Bounds on CHeH⁷⁺ (isosceles triangle with apex angle 120°, R = 0.8 bohr) carried over from other molecules

Two electrons move in the continuum around fixed nuclei: C and He are each a distance R from H, at an angle of 120°, where R = 0.8. In atomic units Ĥ = h₁ + h₂ + 1/r₁₂, with h = −∇²/2 − 6/r_C − 1/r_H − 2/r_He. Energies omit the nuclear repulsion, 2/0.8 + 6/0.8 + 12/1.386 ≈ 18.66. The point group is Cs, with C at (0.39, 0, 0), H at (−0.35, −0.32, 0) and He at (−0.99, 0.16, 0). How well do certified results for other charges and sizes bound the energy E of its lowest singlet and triplet, with no new integral?

Bounds are rounded outwards (lower ones down, upper ones up), with L/κ and its weighted sum rounded down and the cost of missing charge up. Percentages come from the printed numbers.

Let another molecule have the certified lower bound L, and fit on some of these centres when enlarged κ times. Scaling gives κT − ΣZ/r + 1/r₁₂ ≥ L/κ with its charges Z, where T is the kinetic energy. From a library of solved molecules of comparable charge and size, a linear program picks some, with weights w that use no more repulsion than Ĥ has (Σw ≤ 1), and leave a share t = 1 − Σwκ ≥ 0 of T. If charges totalling z are missing once w is rounded down, they and tT are bounded like a hydrogenic atom, which costs z²/t for singlets and 5z²/(8t) for triplets. Then E is at least Σ wL/κ less that cost. Each row names a molecule, its charges and the centres that it is put on, and κ is the first two centres' distance here over that in the molecule (rounded up if irrational).

singlets of diatomics | L | κ | Z at C | Z at H | Z at He | L/κ | w
LiHe³⁺ (3, 2) on C, He | −8.620 | 1.385641/3 ≈ 0.46189 | 3 | 0 | 2 | −18.663 | 0.264
BeHe⁴⁺ (4, 2) on C, H | −16.921 | 0.8/1.25 = 0.64 | 4 | 2 | 0 | −26.440 | 0.033
CH⁵⁺ (6, 1) on C, H | −34.918 | 0.8/0.8 = 1 | 6 | 1 | 0 | −34.918 | 0.27
OLi⁹⁺ (8, 3) on C, H | −69.275 | 0.8/0.6 = 4/3 | 8 | 3 | 0 | −51.957 | 0.22
ON¹³⁺ (8, 7) on C, He | −73.250 | 1.385641/1 ≈ 1.38565 | 8 | 0 | 7 | −52.864 | 0.21
weighted sum |  | 149606819/150000000 | 5.984 | 0.996 | 1.998 | −37.7594 | 0.997

With z = 0.016 + 0.004 + 0.002 and t = 393181/150000000, E ≥ −37.7594 − 0.1847 = −37.9441.

singlets of up to three centres | L | κ | Z at C | Z at H | Z at He | L/κ | w
BeH₂⁴⁺ (4, 1, 1) on C, H, He | −16.201 | 0.8/1.25 = 0.64 | 4 | 1 | 1 | −25.315 | 0.283
BHeH⁶⁺ (5, 1, 2) on C, H, He | −26.370 | 0.8/1 = 0.8 | 5 | 1 | 2 | −32.963 | 0.146
CH⁵⁺ (6, 1) on C, H | −34.918 | 0.8/0.8 = 1 | 6 | 1 | 0 | −34.918 | 0.214
OLi⁹⁺ (8, 3) on C, H | −69.275 | 0.8/0.6 = 4/3 | 8 | 3 | 0 | −51.957 | 0.118
OC¹²⁺ (8, 6) on C, He | −71.215 | 1.385641/1 ≈ 1.38565 | 8 | 0 | 6 | −51.395 | 0.237
weighted sum |  | 59859143/60000000 | 5.986 | 0.997 | 1.997 | −37.7608 | 0.998

With z = 0.014 + 0.003 + 0.003 and t = 140857/60000000, E ≥ −37.7608 − 0.1704 = −37.9312. From above, the library's best singlet trial function for this shape, that of BeH₂⁴⁺ (4, 1, 1) on C, H, He, with κ = 0.64, has T ≤ 13.597, 1/r₁₂ ≤ 2.182 and Σ1/r ≥ 7.351 at C, 1.637 at H and 0.934 at He, so E ≤ 13.597/0.64² + (2.182 − 6·7.351 − 1.637 − 2·0.934)/0.64 ≤ −37.787.

triplets of diatomics | L | κ | Z at C | Z at H | Z at He | L/κ | w
LiHe³⁺ (3, 2) on C, H | −9.062 | 0.8/1.5 = 8/15 | 3 | 2 | 0 | −16.992 | 0.274
NLi⁸⁺ (7, 3) on C, He | −36.547 | 1.385641/1.25 ≈ 1.10852 | 7 | 0 | 3 | −32.970 | 0.526
NBe⁹⁺ (7, 4) on C, H | −48.038 | 0.8/0.6 = 4/3 | 7 | 4 | 0 | −36.029 | 0.112
OB¹¹⁺ (8, 5) on C, He | −56.676 | 1.385641/1 ≈ 1.38565 | 8 | 0 | 5 | −40.903 | 0.075
FBe¹¹⁺ (9, 4) on C, He | −61.077 | 1.385641/1 ≈ 1.38565 | 9 | 0 | 4 | −44.079 | 0.011
weighted sum |  | 149657113/150000000 | 5.987 | 0.996 | 1.997 | −29.5859 | 0.998

With z = 0.013 + 0.004 + 0.003 and t = 342887/150000000, E ≥ −29.5859 − 0.1094 = −29.6953.

triplets of up to three centres | L | κ | Z at C | Z at H | Z at He | L/κ | w
BHeH⁶⁺ (5, 1, 2) on C, H, He | −20.456 | 0.8/1 = 0.8 | 5 | 1 | 2 | −25.570 | 0.921
BHe₂⁷⁺ (5, 2, 2) on C, H, He | −25.023 | 0.8/0.8 = 1 | 5 | 2 | 2 | −25.023 | 0.039
CH⁵⁺ (6, 1) on C, He | −23.370 | 1.385641/1.25 ≈ 1.10852 | 6 | 0 | 1 | −21.083 | 0.019
NLi⁸⁺ (7, 3) on C, He | −36.547 | 1.385641/1.25 ≈ 1.10852 | 7 | 0 | 3 | −32.970 | 0.019
weighted sum |  | 0.81792376 | 5.047 | 0.999 | 1.996 | −25.5529 | 0.998

With z = 0.953 + 0.001 + 0.004 and t = 0.18207624, E ≥ −25.5529 − 3.1504 = −28.7033. From above, the library's best triplet trial function for this shape, that of BHeH⁶⁺ (5, 1, 2) on C, H, He, with κ = 0.8, has T ≤ 15.095, 1/r₁₂ ≤ 0.821 and Σ1/r ≥ 5.891 at C, 2.544 at H and 2.184 at He, so E ≤ 15.095/0.8² + (0.821 − 6·5.891 − 2.544 − 2·2.184)/0.8 ≤ −28.210.

Solving this system directly shows the losses. In brackets is each bound's distance from the direct upper bound, relative to the ionization energy (the ion's ground energy, from a separate trial function, less this level's upper bound: −20.705 + 37.824 = 17.119 for ¹A′, −20.705 + 28.324 = 7.619 for ³A′):

spin | direct enclosure | direct, without electron repulsion | carried lower bounds | carried upper bound
singlet | [−37.8243607, −37.8243168] | −41.540 (22%) | −37.9441 (0.70%), −37.9312 (0.62%) | −37.787 (0.22%)
triplet | [−28.325362, −28.324568] | −29.527 (16%) | −29.6953 (18%), −28.7033 (5.0%) | −28.210 (1.5%)

The carried bounds alone put the triplet at least 9.0837 above the singlet.